Stretching zero-point energy of N-methylformamide

Consider the 8 bonds of N-methylformamide (SMILES CNC=O), with the dihedral O–C–N–C near 0°, leaving out all other motion: 1 is C–N (1.449 Å, a = 1.86 Å⁻¹); 2 is C–N (1.362 Å, a = 2.07 Å⁻¹); 3 is C–O (1.213 Å, a = 2.23 Å⁻¹); 4 is C–H (1.098 Å, a = 1.91 Å⁻¹); 5 and 6 are C–H (1.103 Å, a = 1.96 Å⁻¹); 7 is N–H (1.013 Å, a = 2.14 Å⁻¹); 8 is C–H (1.119 Å, a = 1.98 Å⁻¹). With Δrᵢ a bond's extension and aᵢ its Morse parameter, let xᵢ = aᵢΔrᵢ ∈ ℝ, pᵢ = −i∂/∂xᵢ and yᵢ = 1 − exp(−xᵢ). Wilson's kinetic matrix and B3LYP/def2-SVP force constants, rounded and without couplings under 0.4%, give symmetric matrices g and f. In cm⁻¹, H = p·gp + y·fy, with

p·gp = 9.02p₁² + 11.2p₂² + 12.2p₃² + 66.1p₄² + 69.7(p₅² + p₆²) + 82.1p₇² + 71.1p₈² − 5.1p₁p₂ − 3p₁p₄ − 3.8(p₁p₅ + p₁p₆) − 4.7p₁p₇ − 7.6p₂p₃ − 4.9p₂p₇ − 4.2p₂p₈ − 6.7p₃p₈ − 3.4(p₄p₅ + p₄p₆ + p₅p₆),
y·fy = 40300y₁² + 43100y₂² + 67400y₃² + 37700y₄² + 34000(y₅² + y₆²) + 40200y₇² + 30500y₈² + 3300y₁y₂ + 1300y₁y₄ + 2600(y₁y₅ + y₁y₆) − 470y₁y₈ + 14000y₂y₃ − 980y₂y₄ − 500(y₂y₅ + y₂y₆) + 3100y₂y₈ + 6000y₃y₈ + 630y₅y₆.

Bound its lowest eigenvalue E. All claims are about this model, not about experiment.

Bounds, including any figure marked "at least", are rounded outwards (lower ones down, upper ones up); within lower bounds, ε and d·η/2 are rounded up, and the bonds' energies down. The percentages below come from the printed numbers.

Uncoupled, each bond would be a Morse oscillator with energy √(gᵢᵢfᵢᵢ) − gᵢᵢ/4, in all 600.660 + 691.981 + 903.747 + 1562.072 + 2·1521.990 + 1796.181 + 1454.825 = 10053.446. Since |2gᵢⱼpᵢpⱼ| ≤ ε(gᵢᵢpᵢ² + gⱼⱼpⱼ²) for ε = |gᵢⱼ|/√(gᵢᵢgⱼⱼ), and likewise for f, paying for the cross terms leaves the shares (0.445, 0.264, 0.56, 0.886, 0.873, 0.873, 0.832, 0.811) of the gᵢᵢ and (0.864, 0.76, 0.803, 0.97, 0.947, 0.947, 1, 0.883) of the fᵢᵢ. So E ≥ 372.84 + 310.47 + 606.37 + 1448.79 + 2·1384.49 + 1640.01 + 1231.74 = 8379.2, and with one quantum in bond 2 the next level is at least 8995.71.

Completing a square with any vector field F(x) gives p·gp ≥ div F − F·g⁻¹F. Take F = N(y − η) for a matrix N with diagonal d, so that div F = Σdᵢ(1 − yᵢ), and put η = f⁻¹d/2. What remains is a quadratic form, and

E ≥ tr N − d·η/2 whenever f − Nᵀg⁻¹N ⪰ 0.

For N = diag(388.4, 415.7, 725.9, 1498.6, 1466.8, 1466.8, 1689.3, 1382.2) that matrix has the pivots 21700, 23300, 16300, 3380, 2420, 1890, 1930, 5.94, and E ≥ 9033.7 − 81.96. The choice N = √(gf) makes the matrix vanish. Its trace is half the sum of the harmonic frequencies 1060.5, 1374.6, 1817.4, 2937.2, 3026.1, 3101.7, 3181.4, 3637.1, which before their rounding is at least 10067.99. It has d = (588.29, 659.24, 882.35, 1577.93, 1538.28, 1538.28, 1815.71, 1467.91) and η = (0.00540, 0.00631, 0.00485, 0.0209, 0.0223, 0.0223, 0.0226, 0.0233), whose unrounded values give d·η/2 ≤ 94.16.

From above, take the product of exp(−bᵢ(1 − mᵢ)xᵢ + bᵢyᵢ), with b = (66.84, 62.03, 74.33, 23.88, 22.09, 22.09, 22.13, 20.71) and means ⟨y⟩ = m = (0.00557, 0.00669, 0.00499, 0.0209, 0.0223, 0.0223, 0.0226, 0.0234). Its energy is 4980.96 (kinetic) + 4980.57 (variances) + 94.91 (m·fm). Ritz's method multiplies it by polynomials in y. Each distance below is to the best opposite bound, 9973.83 or 9974.15, relative to the anharmonic correction 94.16.

method | bound | distance | time
N diagonal | ≥ 8951.74 | 1090% | 30 ms
N on bonds that meet (32 entries) | ≥ 9940.6 | 36% | 70 ms
N full (64 entries) | ≥ 9973.83 | 0.34% | 50 ms
degree 0 (1 function) | ≤ 10056.5 | 88% | 40 ms
degree 2 (45 functions) | ≤ 9978.7 | 5.2% | 60 ms
degree 4 (495 functions) | ≤ 9974.40 | 0.61% | 90 ms
degree 6 (3003 functions) | ≤ 9974.15 | 0.34% | 300 ms

Temple's inequality cannot start, since 8995.71 is 978 below the trial energy. So 9973.83 ≤ E ≤ 9974.15 for N-methylformamide, and the uncoupled value is too high by at least 79.

Forcing some entries of N to zero, and maximizing its trace again, shows what the 5 kinds of pair with the largest |NᵢⱼNⱼᵢ| are worth; the loss is the fall in the lower bound. Couplings are relative to the geometric mean of the diagonal, and the correlation of the y's is the Ritz state's.

pairs | bonds | in g | in f | correlation | loss
(2,3) | C–N, C–O | −0.325 | 0.130 | −0.229 | 160
(1,2) | C–N, C–N | −0.254 | 0.040 | −0.155 | 130
(2,7) | C–N, N–H | −0.081 | 0 | −0.038 | 63
(1,7) | C–N, N–H | −0.086 | 0 | −0.039 | 84
(4,5) (4,6) | C–H, C–H | −0.025 | 0 | −0.012 | 55

For other masses, recalculate the full N, and the Ritz value at degree 6 with b and m adapted to the new g. A deuteron on bond 4 makes g₄₄ = 35.61 and 9560.45 ≤ E ≤ 9560.77. A deuteron on bond 5 makes g₅₅ = 37.6 and 9571.41 ≤ E ≤ 9571.74. A deuteron on bond 7 makes g₇₇ = 43.83 and 9490.93 ≤ E ≤ 9491.26. A deuteron on bond 8 makes g₈₈ = 38.34 and 9584.89 ≤ E ≤ 9585.23. In this model deuterium therefore prefers bond 7 (N–H), by at least 69 cm⁻¹.

Gaps and ratios use the printed bounds unless stated. Intermediate decimals and uncertified values are each rounded from full precision. The final lower bound is that of the full N, kept to eight decimals.